A lower bound on the ²S energy of Rb³⁰⁺, starting from three moments of the distance between electrons

In Rb³⁰⁺, N = 7 electrons move around a fixed nucleus of charge Z = 37. In atomic units their nonrelativistic Hamiltonian is H = Σ h_i + Σ 1/r_ij, with h = −½∇² − Z/r and the second sum over the 21 pairs. We bound E, the lowest energy with total spin S = 1/2, orbital angular momentum L = 0 and even parity, in the continuum and not just in a basis set. H conserves those and the z components of S and L, so we fix them all. States and levels of H always mean those of this sector. Working is shown rounded, but the final bounds have been verified in interval arithmetic from the exact integrals. Bounds on E are rounded outwards, and the windows between them come from the printed numbers. Some other working uses unrounded values, so its last digits may not match, and a number printed as zero may only be small.

Shells and pairs
The levels of h are −Z²/2n², which is −684.5 for the K shell (1s) and −171.125 for the L shell (2s and 2p). Call everything orthogonal to them external, or X. There h ≥ −Z²/18 = −76.1. The lowest occupation of the shells is K²L⁵, with a one-electron energy of −(13/8)Z² = −2224.625. Its only ²S term comes from the configuration 1s² 2s 2p⁴.

The mean of any function of r₁₂ in a pair state is a combination of the direct and exchange radial integrals F^k and G^k of its k-th Legendre component. For Z = 1 these are:
integral | r₁₂ | 1/r₁₂ | 1/r₁₂²
F⁰(1s,1s) | 35/16 | 5/8 | 2/3
F⁰(1s,2s) | 1007/162 | 17/81 | 0.09007
G⁰(1s,2s) | −896/19683 | 16/729 | 512/10935
F⁰(1s,2p) | 2549/486 | 59/243 | 0.08833
G¹(1s,2p) | −896/2187 | 112/2187 | 256/3645
F⁰(2s,2s) | 2167/256 | 77/512 | 4/105
F⁰(2s,2p) | 2001/256 | 83/512 | 17/420
G¹(2s,2p) | −837/256 | 45/512 | 3/56
F⁰(2p,2p) | 1815/256 | 93/512 | 11/210
F²(2p,2p) | −165/256 | 45/512 | 2/21

They scale as 1/Z, Z and Z². Here are the pair states at Z = 37, with the mean number of pairs that the ²S term has in each.
pair | number | integrals | ⟨r₁₂⟩ | ⟨1/r₁₂⟩ | ⟨1/r₁₂²⟩
1s² ¹S | 1 | F⁰ | 0.05912 | 23.12 | 912.7
1s2s ¹S | 1/2 | F⁰ + G⁰ | 0.1668 | 8.578 | 187.4
1s2s ³S | 3/2 | F⁰ − G⁰ | 0.1692 | 6.953 | 59.20
1s2p ¹P° | 2 | F⁰ + (1/3)G¹ | 0.1381 | 9.615 | 153.0
1s2p ³P° | 6 | F⁰ − (1/3)G¹ | 0.1454 | 8.352 | 88.87
2s² ¹S | 0 | F⁰ | 0.2288 | 5.564 | 52.15
2s2p ¹P° | 1 | F⁰ + (1/3)G¹ | 0.1818 | 7.082 | 79.86
2s2p ³P° | 3 | F⁰ − (1/3)G¹ | 0.2407 | 4.914 | 30.97
2p² ¹S | 4/3 | F⁰ + (2/5)F² | 0.1846 | 8.021 | 123.9
2p² ³P | 3 | F⁰ − (1/5)F² | 0.1951 | 6.070 | 45.63
2p² ¹D | 5/3 | F⁰ + (1/25)F² | 0.1909 | 6.851 | 76.92
The pairs 2s² ¹S and 2p² ¹S have the same symmetry. The element between them, −G¹(2s,2p)/√3, is 0.05102 for r₁₂ and −1.878 for 1/r₁₂.

The upper bound
Summed over the pairs, the repulsion is 23.12 + (1/2)·8.578 + (3/2)·6.953 + 2·9.615 + 6·8.352 + 7.082 + 3·4.914 + (4/3)·8.021 + 3·6.070 + (5/3)·6.851 = 169.3, so the hydrogenic state has the energy −2055.3. With Z − q in place of Z in its orbitals, it has −(13/8)(Z² − q²) + 4.577(Z − q). That is least at q = 1.41, and gives E ≤ −2058.5. Hydrogenic orbitals with the separate charges 36.6 for 1s, 35.2 for 2s and 34 for 2p, made orthogonal in order of n, give E ≤ −2060.7.

A first lower bound
Bazley's inequality says that 1/r₁₂ ≥ Π(Π r₁₂ Π)⁻¹Π for any projector Π on pair states. For each pair we may choose Π according to where the other electrons are, since that commutes with everything that acts on the pair. Take Π to project on the KK, KL or LL pair states, whichever makes the number of K electrons 2. The resulting Hamiltonian conserves the occupation of the shells. With two K electrons, each pair within the K and L shells keeps a repulsion of 1/⟨r₁₂⟩. The exception is 2s² ¹S with 2p² ¹S, whose 2 × 2 matrix has to be inverted. That gives them 4.658 and 5.771, with −1.287 between them. All other pairs keep nothing.

In K²L⁵ the repulsion kept is 16.91 + (1/2)·5.996 + (3/2)·5.909 + 2·7.243 + 6·6.876 + 5.501 + 3·4.154 + (4/3)·5.771 + 3·5.126 + (5/3)·5.238 = 134.3, which gives an energy of −2090.3. In K²L⁴X, the K and L electrons must have spin 0 or 1. Of such terms, 1s² 2s² 2p² with 1s² 2p⁴ ³P keeps the least repulsion, 16.91 + 5.996 + 3·5.909 + 7.243 + 3·6.876 + 4.658 + 5.501 + 3·4.154 + 5.126 = 96.3 in 1s² 2s² 2p², likewise 103.8 in 1s² 2p⁴, and −0.7 between them. The lower eigenvalue of that matrix is 96.2. In the same way, each other occupation that occurs in the sector has a floor under its energy.
occupation | one-electron energy ≥ | lowest term | repulsion kept | floor
K²L⁴X | −2129.6 | 1s² 2s² 2p² with 1s² 2p⁴ ³P | 96.2 | −2033.4
K²L³X² | −2034.5 | 1s² 2s² 2p with 1s² 2p³ ²P° | 68.0 | −1966.4
KL⁶ | −1711.2 | – | 0 | −1711.2
KL⁵X | −1616.2 | – | 0 | −1616.2
KL⁴X² | −1521.1 | – | 0 | −1521.1
L⁷ | −1197.9 | – | 0 | −1197.9
L⁶X | −1102.8 | – | 0 | −1102.8
L⁵X² | −1007.7 | – | 0 | −1007.7
Of the remaining occupations that symmetry doesn't rule out, K²L²X³ has the lowest floor, −1894.4.
Every floor is higher, so E ≥ −2090.4.

Spending the spare energy
The other occupations have energy to spare, and we can trade it for more repulsion in the lowest one. Write V = 1/r₁₂, W = Π(Π r₁₂ Π)⁻¹Π and Q = 1 − Π. Bazley's inequality loses Δ = ΠVΠ − W. For any operator Y, expanding (1 − r₁₂Y)†V(1 − r₁₂Y) ≥ 0 gives V ≥ Y + Y† − Y†r₁₂Y. With Y = (1 − τ)W + τVΠ, that is V ≥ ΠVΠ − (1 − τ)²Δ + τ(QVΠ + ΠVQ). The last term takes the pair out of Π, and we remove it by completing a square with any κ > 0:
V ≥ ΠVΠ − (1 − τ)²Δ − τ²σ²/κ − κQ, where σ² = ΠV²Π − (ΠVΠ)².
The best τ is Δκ/(Δκ + σ²), which recovers τΔ. In return, a pair that is outside Π now attracts with strength κ. We use this only where the other electrons' shells are those of K²L⁵ less a pair in Π, with its own κ and τ for KK, KL and LL pairs, and keep Bazley's inequality elsewhere.

For example, 1s2p ³P° has Δ = 8.352 − 1/0.1454 = 1.48 and σ² = 88.87 − 8.352² = 19.1. For small κ a class of pairs recovers about κΔ²/σ². Q can be divided as well. Let a pair with both electrons external pay κ′ in place of κ. If σ′² is the share of σ² that comes from such states, then σ²/κ becomes (σ² − σ′²)/κ + σ′²/κ′. Finding σ′² takes further exact integrals, beyond the three moments. Summed over the pairs:
pairs | Δ | σ² | σ′² | Δ²/σ²
KK | 6.21 | 378 | 262 | 0.10
KL | 16.5 | 309 | 115 | 0.88
LL | 12.4 | 201 | 128 | 0.76

Each other occupation pays for every pair whose removal leaves the same shells as removing a pair from K²L⁵. Its spare energy, the height of its floor above −2090.3, has to cover both that payment and the gain in the bound.
occupation | spare energy | payment
K²L⁴X | 57.0 | 2κ_KL + 4κ_LL
K²L³X² | 123.9 | κ′_LL
KL⁶ | 379.1 | 6κ_KK + 15κ_KL
KL⁵X | 474.2 | κ_KK + 5κ_KL
KL⁴X² | 569.2 | κ′_KL
L⁷ | 892.5 | 21κ_KK
L⁶X | 987.5 | 6κ_KK
L⁵X² | 1083 | κ′_KK

The occupation with the least to spare for each payment is K²L⁴X. A unit of its spare energy buys at first 0.88/2 = 0.44 from KL pairs or 0.76/4 = 0.19 from LL pairs, if κ′ = κ. It pays nothing for KK pairs, so only the other occupations limit κ_KK. We optimize the prices in several forms, to two digits, and note which occupation has the least left over.
form | κ_KK | κ_KL | κ_LL | κ′_KK | κ′_KL | κ′_LL | least left over | gain
all equal | 7.9 | 7.9 | 7.9 | 7.9 | 7.9 | 7.9 | K²L⁴X | 9.6
only KK pairs | 42 | 0 | 0 | 42 | 0 | 0 | L⁷ | 2.5
only KK and KL pairs | 8.9 | 21 | 0 | 8.9 | 21 | 0 | KL⁶ | 9.5
only KK and LL pairs | 42 | 0 | 12 | 42 | 0 | 12 | K²L⁴X | 7.8
κ′ = κ in each class | 31 | 12 | 5.3 | 31 | 12 | 5.3 | K²L⁴X | 11.6
all free | 35 | 10 | 4.9 | 1000 | 550 | 100 | K²L⁴X | 16.8

The proof
KK pairs: σ²/κ is 116/35 + 262/1000 = 3.57, so take τ = 0.64 ≈ 6.21/(6.21 + 3.57). The loss is 0.36²·6.21 + 0.64²·3.57 = 2.27.
KL pairs: σ²/κ is 194/10 + 115/550 = 19.6, so take τ = 0.46 ≈ 16.5/(16.5 + 19.6). The loss is 0.54²·16.5 + 0.46²·19.6 = 8.96.
LL pairs: σ²/κ is 73.1/4.9 + 128/100 = 16.2, so take τ = 0.43 ≈ 12.4/(12.4 + 16.2). The loss is 0.57²·12.4 + 0.43²·16.2 = 7.02.
So K²L⁵ keeps a repulsion of 169.3 − 18.2 = 151.1, for an energy of −2073.5. After paying, the lowest other floors are −2033.4 − 2·10 − 4·4.9 = −2073.0 for K²L⁴X, −1711.2 − 6·35 − 15·10 = −2071.2 for KL⁶ and −1521.1 − 550 = −2071.1 for KL⁴X².

Result
−2073.6 ≤ E ≤ −2060.7. The window of 12.9 is 7.6% of the hydrogenic state's repulsion, where Bazley's inequality alone left 29.7.